Whole electrons as constraints: the metaphosphate ion (PO₃⁻) as the P–O1 bond stretches, (8e, 8o)

The model geometry is planar D3h, with these bond lengths in Å: each P–O 1.50. From there P–O1 is set to r = 1.5, 3, 3.8 and 4.8 Å, the pieces moving rigidly. At each point H is the Coulomb Hamiltonian of 8 electrons in the 8 active orbitals of a ¹A₁ CASSCF/cc-pVDZ solution, with 16 inner orbitals (8 a₁, 3 b₁, 5 b₂) kept full. This finite model is defined by its integrals in double precision, and its lower bounds say nothing about the continuum.

The active orbitals are rotated to diagonalize their Löwdin population on one side of the bond, A (O1), assigned to A if that exceeds ½, and made natural within each side. At 4.8 Å, A has orbital 1 of these (C2v labels), where outer means beyond the valence shells:
1 (a₁): O1 2p
2 (a₁): σ(P–O2, P–O3); O2/O3 2p 46%, P 3s 38%
3 (b₂): σ(P–O2, P–O3); O2/O3 2p 79%, P 3p 20%
4 (a₂): nonbonding π; O2/O3 2p 98%
5 (a₁): mixed; O2/O3 2p 48%, P 3s 24%
6 (b₁): π*(P–O2, P–O3); P 3p 61%, O2/O3 2p 34%
7 (b₂): σ*(P–O2, P–O3); P 3p 56%, O2/O3 2p 18%, non-valence 17%
8 (a₁): outer

E(r) is H's lowest singlet eigenvalue, in millihartree (mEh) from −565.487 hartree, and the stretching energy is E(4.8 Å) − E(1.5 Å). Do the density-matrix lower bounds share out fractions of an electron, and what does it buy to forbid that?

Energy bounds are rounded outwards (lower ones down, upper ones up). The gaps and percentages that follow come from the printed numbers.

⟨H⟩ is linear in the one- and two-electron density matrices (the moments), so its minimum under conditions that every state obeys is a lower bound, here certified in interval arithmetic. The minimizing moments are called the optimum. With annihilators a, occupations n = a†a and their total N, ⟨B†B⟩ ≥ 0 for any linear combination B of monomials aa (D), a†a† (Q) or a†a (G). For aaa (T1) or a†aa (T2), the three-electron terms cancel in ⟨B†B + BB†⟩ ≥ 0. The moments are spin-invariant, and obey the sum rules ⟨X(N − 8)⟩ = ⟨XS_z⟩ = 0 for X = 1 or a†a.

A count K, meaning a sum of occupations with integer coefficients, has integer eigenvalues, so ⟨(K − j)(K − j − 1)⟩ ≥ 0 for every whole j. This cut is linear in the moments. It says that if ⟨K⟩ has the fractional part f, then K's variance is at least f(1 − f), where G only asks for 0.

Full CI gives a numerically exact trial state Ψ, and a stretching energy of 263.929 mEh. Each lower bound below is followed by its gap to the trial energy, as a share of that. N_A counts the active electrons on A, and is listed by its mean and variance (rounded and uncertified).
r | E ≤ | N_A in Ψ | E ≥ by DQG | its N_A | E ≥ by DQG+T1+T2 | its N_A
1.5 Å | 0.015 | 1.105, 0.411 | −5.37 (2.0%) | 1.105, 0.409 | −0.178 (0.073%) | 1.105, 0.411
3 Å | 214.385 | 0.697, 0.221 | 201.10 (5.0%) | 0.700, 0.218 | 213.801 (0.22%) | 0.698, 0.221
3.8 Å | 252.141 | 0.966, 0.034 | 236.31 (6.0%) | 0.963, 0.036 | 251.283 (0.33%) | 0.966, 0.033
4.8 Å | 263.944 | 0.999, 0.001 | 247.48 (6.2%) | 0.997, 0.003 | 263.007 (0.36%) | 0.999, 0.001
At 4.8 Å neither optimum clearly breaks the cut for N_A, but other counts can still be too sharp.

At 4.8 Å, Ψ has the leading weights |12221000⟩ 0.936, |12112100⟩ 0.016, |12201200⟩ 0.011, |12121010⟩ 0.0062 (digits are occupations), and the mean occupations 1.00, 1.98, 1.96, 1.95, 1.02, 0.05, 0.03, 0.01. The DQG optimum has 1.00, 1.97, 1.95, 1.93, 1.03, 0.06, 0.04, 0.02. A search over coefficients 0 and ±1 now adds, at first one at a time, cuts that are violated by over 0.001 (n with no arrow counts both spins). Each line describes the optimum under the cuts above it, only the first few are shown, and a sum marked ≈ was taken before rounding. From DQG, each line's cut is the best of up to six tried.

From DQG, where E ≥ 247.48:
K = n₁ + n₄ + n₆↑ − n₂↑ − n₇↓ − n₈↓ has the mean 1.951 and the variance 0.020, below 0.951×0.049 = 0.047 (in Ψ, 1.963 and 0.048). Imposing ⟨(K − 1)(K − 2)⟩ ≥ 0 gives E ≥ 247.88, with 2.4% of the gap closed.
K = n₁↑ + n₄↑ + n₆↑ − n₄↓ − n₆↓ has the mean 0.499 and the variance 0.231, below 0.499×0.501 = 0.250 (in Ψ, 0.500 and 0.252). Imposing ⟨K(K − 1)⟩ ≥ 0 gives E ≥ 248.75, with 7.7% of the gap closed so far.
K = n₁ + n₂↑ + n₄ + n₆ has the mean 3.980 and the variance 0.008, below 0.980×0.020 = 0.020 (in Ψ, 3.991 and 0.011). Imposing ⟨(K − 3)(K − 4)⟩ ≥ 0 gives E ≥ 248.94, with 8.9% of the gap closed so far.
K = n₁ − n₇↓ has the mean 0.9797 and the variance 0.0145, below 0.9797×0.0203 = 0.0199 (in Ψ, 0.9837 and 0.0161). Imposing ⟨K(K − 1)⟩ ≥ 0 gives E ≥ 249.02, with 9.4% of the gap closed so far.
K = n₃↑ + n₄↑ + n₆↑ has the mean 1.9718 and the variance 0.0216, below 0.9718×0.0282 = 0.0274 (in Ψ, 1.9784 and 0.0226). Imposing ⟨(K − 1)(K − 2)⟩ ≥ 0 gives E ≥ 249.20, with 10% of the gap closed so far.

At 3 Å, the orbitals are 1 [O1 2p, a₁], 2 [σ(P–O2, P–O3), a₁], 3 [σ(P–O2, P–O3), b₂], 4 [nonbonding π, a₂], 5 [σ*(P–O), a₁], 6 [π*(P–O2, P–O3), b₁], 7 [σ*(P–O2, P–O3), b₂] and 8 [partly outer, a₁], with the first on A. Ψ has the leading weights |12221000⟩ 0.652, |02222000⟩ 0.296, |12201200⟩ 0.0084, |12112100⟩ 0.0054, and the mean occupations 0.70, 1.98, 1.97, 1.96, 1.30, 0.04, 0.02, 0.02. The DQG optimum has 0.70, 1.98, 1.97, 1.95, 1.31, 0.05, 0.03, 0.02.

From DQG, where E ≥ 201.10:
K = n₃↑ + n₄ + n₆ has the mean 2.9825 and the variance 0.0078, below 0.9825×0.0175 = 0.0172 (in Ψ, 2.9877 and 0.0150). Imposing ⟨(K − 2)(K − 3)⟩ ≥ 0 gives E ≥ 201.31, with 1.6% of the gap closed.
K = n₁↑ + n₄↑ + n₆↑ − n₄↓ − n₆↓ has the mean 0.3499 and the variance 0.2216, below 0.3499×0.6501 = 0.2275 (in Ψ, 0.3484 and 0.2288). Imposing ⟨K(K − 1)⟩ ≥ 0 gives E ≥ 201.52, with 3.2% of the gap closed so far.
K = n₄ + n₆↓ has the mean 1.9729 and the variance 0.0224, below 0.9729×0.0271 = 0.0264 (in Ψ, 1.9792 and 0.0215). Imposing ⟨(K − 1)(K − 2)⟩ ≥ 0 gives E ≥ 201.67, with 4.3% of the gap closed so far.
K = n₄↑ + n₆↑ − n₆↓ has the mean 0.9739 and the variance 0.0229, below 0.9739×0.0261 = 0.0254 (in Ψ, 0.9787 and 0.0219). Imposing ⟨K(K − 1)⟩ ≥ 0 gives E ≥ 201.74, with 4.8% of the gap closed so far.

The lower bounds after up to 32 such cuts each (at most 12 a round), with the share of each gap that the cut for N_A alone closes, and that all of them close (– if the search found none violated by over 0.001 at the start, or there was no gap):
r | DQG and cuts | N_A alone | all cuts | DQG+T1+T2 and cuts | N_A alone | all cuts
1.5 Å | −5.13 (1.9%) | – | 4.5% | −0.178 (0.073%) | – | –
3 Å | 201.92 (4.7%) | – | 6.2% | 213.801 (0.22%) | – | –
3.8 Å | 237.98 (5.4%) | – | 11% | 251.283 (0.33%) | – | –
4.8 Å | 249.38 (5.5%) | – | 12% | 263.007 (0.36%) | – | –

At 4.8 Å, DQG with cuts (7.1 s, the whole search included) is still looser than DQG+T1+T2 without (2.8 s). In this orbital space the stretching energy is at least 247.48 − 0.015 = 247.465 mEh by DQG, and at least 263.007 − 0.015 = 262.992 by DQG+T1+T2.